A Delsarte–Yudin test of an extended cyclic code of length 24 and dimension 12 over GF(2) as a ground state of 1/r on S²³

N = 4096 classical particles lie on the unit sphere in ℝ²⁴, and r is the chord between two. The energy E sums 1/r over all 8386560 pairs, and E₀ is its minimum. The candidate is the sequences of length 23 over GF(2) that obey the linear recurrence with characteristic polynomial z¹² + z¹¹ + z¹⁰ + z⁹ + z⁸ + z⁵ + z² + 1, each followed by its sum, with each symbol replaced by ±1 and the whole vector normalized.

Bounds are rounded outwards (lower ones down, upper ones up). Unlike other decimals, differences from a bound (also as percentages) use its printed value.

Words that differ in w places have the inner product 1 − (1/12)w. The code is linear, and listing it gives each word's partners as 759 at w = 8, 2576 at w = 12, 759 at w = 16, 1 at w = 24.

With t = x·y = 1 − r²/2, a pair has f(t) = 1/(2 − 2t)^(1/2). The zonal polynomials of S²³ are P₁ = t, P₂ = (24t² − 1)/23, P₃ = (26t³ − 3t)/23, P₄ = (728t⁴ − 156t² + 3)/575, P₅ = (168t⁵ − 56t³ + 3t)/115, P₆ = (1792t⁶ − 840t⁴ + 84t² − 1)/1035, P₇ = (2176t⁷ − 1344t⁵ + 210t³ − 7t)/1035, … Decimals are calculated from unrounded values, and then rounded.
t | partners n | f | P₂ | P₃ | P₄ | P₅
−1 | 1 | 0.5 | 1 | −1 | 1 | −1
−1/3 | 759 | 0.61237244 | 5/69 | 1/621 | −433/46575 | 31/9315
0 | 2576 | 0.70710678 | −1/23 | 0 | 3/575 | 0
1/3 | 759 | 0.8660254 | 5/69 | −1/621 | −433/46575 | −31/9315
So E/N = ½ Σ n f = 1472.0555. The candidate's structure factors S_k = 1 + Σ n P_k are S₁ = 0, S₂ = 0, S₃ = 0, S₄ = 896/675, S₅ = 0, S₆ = 1408/10935, S₇ = 0, so it's a 3-design. Any configuration's S_k are sums of squares, and for h = Σ c_k P_k,
2E/N = 4096c₀ − h(1) + Σ n (f − h) + Σ_(k≥1) c_k S_k.
A bound needs h ≤ f and c₁, c₂, … ≥ 0.

Interpolating f at its own −1, −1/3, −1/3, 0, 0, 1/3, 1/3 gives Newton coefficients 0.5, 0.16855865, 0.091621515, 0.072068604, 0.061014225, 0.077147522, 0.10154076, and h = 0.71921405 + 0.38316942 P₁ + 0.30178364 P₂ + 0.2561533 P₃ + 0.20516385 P₄ + 0.14548541 P₅ + 0.058646591 P₆. It proves E₀/N ≥ 1471.915, and misses the candidate by (c₄S₄ + c₆S₆)/2 ≈ 0.14.

In an ideal 6-design, the 4095 partners would have Σt = −1, Σt² = 509/3, Σt³ = −1, Σt⁴ = 243/13, Σt⁵ = −1, Σt⁶ = 229/91. Radau quadrature puts them at −1 and the roots of 6916t³ + 234t² − 741t − 9, that is at −1, −0.3388, −0.0121, 0.317, with weights 0.56, 716.6, 2517.33, 860.5. Let h touch f nearby. The divided differences of f at −1, −1/3, −1/3, 0, 0, 4/13, 4/13 start, order by order, with 0.5, 0.16855865, 0.091621515, 0.072068604, 0.061014225, 0.074630988, 0.094864345.
Newton's products expand as
t + 1 = 1 + P₁
(t + 1)(t + 1/3) = 3/8 + (4/3) P₁ + (23/24) P₂
(t + 1)(t + 1/3)² = 13/72 + (209/234) P₁ + (115/72) P₂ + (23/26) P₃
(t + 1)(t + 1/3)²t = 209/5616 + (71/234) P₁ + (2875/3024) P₂ + (115/78) P₃ + (575/728) P₄
(t + 1)(t + 1/3)²t² = 71/5616 + (241/2184) P₁ + (1357/3024) P₂ + (115/117) P₃ + (2875/2184) P₄ + (115/168) P₅
(t + 1)(t + 1/3)²t²(t − 4/13) = 1447/2044224 + (125/9464) P₁ + (11477/157248) P₂ + (437/1521) P₃ + (1579525/2725632) P₄ + (6095/6552) P₅ + (1035/1792) P₆
So h = 0.71921043 + 0.38309085 P₁ + 0.30133542 P₂ + 0.25432068 P₃ + 0.20140944 P₄ + 0.13933427 P₅ + 0.054790512 P₆. The slack f − h = (t + 1)(t + 1/3)²t²(t − 4/13)² f⁽⁷⁾(ξ)/5040 is nonnegative, like every derivative of f. Hence E₀/N ≥ (4096c₀ − h(1))/2 ≈ (4096 × 0.71921043 − 2.0534916)/2, and
1471.916 ≤ E₀/N ≤ 1472.056.

These bounds differ by 0.140, which is 22% of the 0.629 saved over random positions. Of the slack, 1.5% comes from t = 1/3, 96.0% from S₄ and 2.5% from S₆.

Lower degrees give 1447 (degree 1, contacts at −0.0002), 1460 (degree 2, contacts at −1, 0.041), 1470.7 (degree 3, contacts at −0.206, 0.201), 1471.38 (degree 4, contacts at −1, −0.166, 0.232) and 1471.89 (degree 5, contacts at −0.358, −0.025, 0.31).